15 pairs in 30 levels with a shell gap, with constant pairing

A grain has 30 twofold levels at ε₁, …, ε₃₀ = 0, 1, 2, 3, 4, 5, 6, 7, 8, 9, 10, 11, 12, 13, 14, 17, 18, 19, 20, 21, 22, 23, 24, 25, 26, 27, 28, 29, 30, 31. With b_i† creating a pair in level i and n_i = b_i†b_i = 0 or 1, H = Σ 2ε_i n_i − Σ G_ij b_i†b_j, where G_ij = 0.3 for all i and j. Bound the lowest energy E of 30 electrons that are all paired (1.6×10⁸ states).

Bounds are rounded outwards (lower ones down, upper ones up). Gaps come from the printed numbers.

The best single filling of 15 levels gives E ≤ 210 − 4.5 = 205.5. Second-order perturbation theory lowers that by 0.3²/6 + 0.3²/8 + 0.3²/8 + 0.3²/10 + … (225 terms) ≈ 0.717, to 204.783, which the bounds below show to be over E. ⟨H⟩ is linear in the positive matrix P_ij = ⟨b_i†b_j⟩ of trace 15, and a single pair's energies are ≥ −0.63, 1.54, 3.59, 5.62, …, so E ≥ 15·(−0.63) = −9.45. Yang's cap of 15·16/30 = 8 on P's eigenvalues gives E ≥ 8·(−0.63) + 7·1.54 ≥ 5.74.

Projected BCS gives E ≤ 204.419, a gain of 1.081 on the single filling, and gaps are shares of that. Minimizing ⟨H⟩ under more and more conditions that every state obeys (⪰ 0 marks a Gram matrix) gives lower bounds:
(1) P ⪰ 0, ⟨n_i⟩ ≤ 1 and Σ⟨n_i⟩ = 15 (465 moments, 0.3 s): E ≥ 126.850, gap 7176%. This optimum has |P(1,2)| = 1.00, above √((1 − ⟨n₁⟩)(1 − ⟨n₂⟩)) = √((1 − 1.00)(1 − 1.00)), which (2) forbids.
(2) Holes, ⟨b_i b_j†⟩ ⪰ 0 (465 moments, 0.3 s): E ≥ 204.342, gap 7.1%.
(3) Positive density matrices for all 435 sets of two levels (900 moments, 2 s): E ≥ 204.342, no gain to these digits.
(4) ⟨n_i n_j⟩ ⪰ 0 and Σ_j ⟨n_i n_j⟩ = 15⟨n_i⟩ (900 moments, 2 s): E ≥ 204.344, gap 6.9%.
(5) The 60 matrices ⟨m b_i†b_j + (1 − m) b_j b_i†⟩ ⪰ 0, with m = n_k or 1 − n_k and i, j ≠ k (900 moments, 5 s): E ≥ 204.344, no gain to these digits.
At (5), dropping (2) gives 204.319, (3) gives 204.342 and (4) gives 204.342.

Some of the moments at some of these optima (uncertified), beside the trial states':
optimum | (1) | (2) | (4) | projected BCS
⟨n₁⟩ | 1.00 | 1.00 | 1.00 | 1.00
⟨n₁₂⟩ | 1.00 | 0.99 | 0.99 | 0.99
⟨n₁₃⟩ | 1.00 | 0.99 | 0.99 | 0.99
⟨n₁₄⟩ | 0.79 | 0.98 | 0.98 | 0.99
⟨n₁₅⟩ | 0.45 | 0.97 | 0.97 | 0.98
⟨n₁₆⟩ | 0.15 | 0.03 | 0.03 | 0.02
⟨n₁₇⟩ | 0.11 | 0.02 | 0.02 | 0.01
⟨n₁₈⟩ | 0.09 | 0.01 | 0.01 | 0.01
⟨n₁₉⟩ | 0.07 | 0.01 | 0.01 | 0.01
⟨n₃₀⟩ | 0.02 | 0.001 | 0.001 | 0.001
P(15,1) | 0.67 | 0.01 | 0.01 | 0.01
P(15,14) | 0.59 | 0.02 | 0.02 | 0.02
P(15,16) | 0.25 | 0.10 | 0.11 | 0.07
P(15,17) | 0.22 | 0.08 | 0.08 | 0.06
P(15,30) | 0.08 | 0.02 | 0.02 | 0.02
P's top eigenvalue | 15.00 | 1.18 | 1.18 | 1.14

So E is 204.344 to 204.419, with the lower bound from step (4), whose own certificate isn't printed. Other sectors are bounded by separate runs of step (5) and of the trial states. With levels 15 and 16 blocked by single electrons (energy 14 + 17) and 14 pairs in the rest, the total is 208.015 to 208.039. Breaking that pair changes the energy by 3.596 to 3.695, against 3 without interaction. With levels 14 and 16 blocked by single electrons (energy 13 + 17) and 14 pairs in the rest, the total is 208.992 to 209.021. Breaking that pair changes the energy by 4.573 to 4.677, against 4 without interaction.